Weighted clusters for the spin-1/2 Heisenberg model on a four-coordinated tetragonal net, J = (0.5, −0.5, 1)

Spins 1/2 sit on an infinite four-coordinated tetragonal net. Its 3D cell has eight sites (A1 to A8), and A5(−1,0,−1) is A5 shifted by (−1,0,−1) cells. Each cell's 16 bonds form three symmetry classes:
class 1, J₁ = 0.5: A1–A3, A1–A6, A2–A4, A2–A5, A3–A7, A4–A8, A5–A8, A6–A7 (making squares)
class 2, J₂ = −0.5: A1–A2, A3–A5(−1,0,−1), A4–A6(1,0,1), A7–A8 (making dimers)
class 3, J₃ = 1: A1–A4(0,1,0), A2–A3(1,0,0), A5–A7(1,1,1), A6–A8(0,0,−1) (making dimers)
H = Σ J Sᵢ·Sⱼ counts each bond once, with ħ = 1. Bound the ground-state energy per site, e.

Bounds are rounded outwards (lower ones down, upper ones up). Unless stated otherwise, gaps and percentages come from the printed numbers.

Let c₁, c₂, c₃ be the means of ⟨S·S⟩ over each class. Then e = 0.5 c₁ − 0.25 c₂ + 0.5 c₃. Adding angular momenta shows −c₂ ≥ −1/4 on a bond and c₁ + c₃ ≥ −1 on a two-arm star (A1, A3, A4(0,1,0)). Multiplying by 0.25 and 0.5 and summing gives e ≥ −0.5625.

Any state bounds e from above. These repeat a unit along the given cell vectors, perhaps with commuting or disjoint gates on top, so that interval arithmetic can evaluate them on the infinite lattice.
optimized unit | repeated by | e ≤
eight unentangled spins | (1,0,0) (0,1,0) (0,0,1) | −0.3125 + 10⁻⁶
eight spins with 16 commuting gates exp(−iθSᶻSᶻ), one a bond, in local axes | (1,0,0) (0,1,0) (0,0,1) | −0.4125
one 16-site cluster | (1,1,1) (1,0,−1) (0,1,0) | −0.4111
one 16-site cluster joined by two 4-site gates | (1,1,2) (1,0,0) (0,1,0) | −0.4192

For Anderson's cluster bound, spread one cell's total couplings, 4 for c₁, −2 for c₂ and 4 for c₃, over the matching terms in a cluster, to make an operator W. Averaged over its symmetry copies, ⟨W⟩ = 8e in the ground state, so e ≥ λ/8 for its lowest eigenvalue λ. The weights can be tuned, and other terms added with weights that cancel over equivalent places, since neither changes that average. These are six of 50 clusters tried with tuned weights, each the best trade-off of bound and simplicity in its size range, except V, picked as a weaker contrast:
I, A1 with its four neighbours and one further site: A1, A3, A6, A2, A4(0,1,0), A5
II, a class-2 bond with its six neighbours: A1, A2, A5, A6, A3, A4, A3(1,0,0), A4(0,1,0)
III, a class-2 bond with its six neighbours and two further sites: A1, A2, A5, A6, A3, A4, A3(1,0,0), A4(0,1,0), A8(0,0,−1), A7(1,1,1)
IV, a class-2 bond with its six neighbours and four further sites: A1, A2, A5, A6, A3, A4, A3(1,0,0), A4(0,1,0), A8(0,0,−1), A7(1,1,1), A5(0,0,−1), A6(1,1,1)
V, an octagon with four of its 16 neighbours: A1, A3, A2(−1,0,0), A5(−1,0,0), A7(0,1,1), A6(0,1,1), A8(0,1,0), A4(0,1,0), A1(−1,0,0), A7(0,1,0), A4(−1,1,0), A5(−1,0,−1)
VI, an octagon with eight of its 16 neighbours: A1, A3, A2(−1,0,0), A5(−1,0,0), A7(0,1,1), A6(0,1,1), A8(0,1,0), A4(0,1,0), A1(−1,0,0), A7(0,1,0), A4(−1,1,0), A5(−1,0,−1), A7, A4(−1,0,0), A5(0,1,0), A1(0,1,1)

The table has certified lower bounds on e, with the number of free weights in brackets. The gap is from a row's best bound to the best trial state's energy, relative to that energy's magnitude, 0.4192.
cluster | sites | bonds by class | equal weights | tuned weights | added pair terms | added four-site terms | gap | seconds
I | 6 | 3+1+1 | −0.5473 | −0.4977 (2) | −0.4860 (3) | none free | 16% | <0.1
II | 8 | 4+1+2 | −0.4714 | −0.4714 (1) | −0.4714 (2) | none free | 12% | 0.1
III | 10 | 4+1+4 | −0.4936 | −0.4668 (2) | −0.4645 (6) | none free | 11% | 0.2
IV | 12 | 6+3+4 | −0.4835 | −0.4648 (4) | −0.4579 (11) | not run | 9.2% | 0.5
V | 12 | 4+4+6 | −0.5431 | −0.4875 (2) | −0.4828 (5) | −0.4822 (33) | 15% | 0.8
VI | 16 | 8+4+6 | −0.5044 | −0.4585 (3) | −0.4530 (8) | not run | 8.1% | 19
On VI, tuned weights close 54% of the gap from −0.5044 and added pair terms 6.5%. The 10 sites of III beat the 12 of V by 0.0177.

Number the sites of VI from 1 to 16. Each row's terms share its weight evenly.
for | terms | equal weight | mean in a ground state of that W | tuned weight
c₁ | 1–2, 3–4, 5–6, 7–8 | 2 | −0.221 | 2.6
c₁ | 2–13, 3–14, 6–16, 7–15 | 2 | −0.575 | 1.4
c₂ | 2–12, 3–9, 6–11, 7–10 | −2 | 0.122 | −2
c₃ | 1–8, 4–5 | 4/3 | −0.650 | 0.9
c₃ | 2–3, 6–7 | 4/3 | −0.300 | 2.8
c₃ | 9–11, 10–12 | 4/3 | −0.700 | 0.3
Equal weights let c₃ be −0.700 on 9–11 but −0.300 on the equivalent 2–3. Tuning gives these two terms the weights 0.15 and 1.4, and both means become −0.525 in a mixture of the tuned W's lowest states. For total Sᶻ = 0, 1, 2, 3, 4, W's lowest levels are −3.6680, −3.6242, −3.5339, −3.3752, −3.1427, and no other sector goes below the least of them. With these rounded weights, interval Cholesky factorization proves W ≥ −3.6680, so e ≥ −0.4585.

That optimum still tells apart operators that the lattice makes equivalent. Added terms equalize the sets (a) and (b) in turn, each the best of up to four tried, using three of the five further free weights.
set | added terms | mean just before its turn | weight
(a) | S·S on 2–7, 3–6 | −0.125 | 0.12
(a) | S·S on 9–12, 10–11 | −0.229 | 0.13
(a) | S·S on 13–14, 15–16 | −0.426 | −0.25
(b) | S·S on 2–6, 3–7 | 0.146 | −0.33
(b) | S·S on 9–10, 11–12 | 0.159 | 0.33
The six earlier weights are now 2.34, 1.66, −2, 0.73, 3, 0.27. With this rounding, W ≥ −3.6245, so e ≥ −0.4531, a gain of 0.0054. With unrounded weights, the two steps bring 94% and 6% of the gain. The table's −0.4530 comes from a separate certificate, with all eight free weights tuned to seven decimals.

The best lower bound is the table's entry for VI with added pair terms, whose certificate isn't printed. So −0.4530 ≤ e ≤ −0.4192, which is 0.1067 to 0.1405 below the unentangled state's −0.3125. Quantum Monte Carlo on 1728 sites at temperature 1/40 gives an uncertified −0.4253 ± 0.0001, 82% of the way from the lower bound to the upper.
uncertified mean | optimum of cluster VI | best trial state | difference × coefficient in e
c₁ | −0.2945 | −0.2397 | 0.0274
c₂ | 0.1786 | 0.1357 | 0.0107
c₃ | −0.5221 | −0.5309 | −0.0044
The last column adds up to 0.0337, which differs from cluster VI's gap of 0.0338 owing to rounding.

Retuning cluster IV, without added terms, at other values of J₂ gives these bounds, beside its uncertified means:
J₂ | e ≥ | c₁ | c₂ | c₃
−1.1 | −0.5181 | −0.31 | 0.20 | −0.51
−0.9 | −0.4990 | −0.30 | 0.19 | −0.53
−0.7 | −0.4811 | −0.30 | 0.17 | −0.54
−0.3 | −0.4508 | −0.28 | 0.13 | −0.58
−0.1 | −0.4407 | −0.28 | 0.07 | −0.60
0.3 | −0.4579 | −0.29 | −0.19 | −0.56
Used as a trial state at another J₂, the original ground state has energy e + (0.5 c₂)(J₂ + 0.5), which can't be below that row's bound. Since e ≤ −0.4192, J₂ = 0.3 gives c₂ ≥ (−0.4579 + 0.4192)/0.4 ≥ −0.097.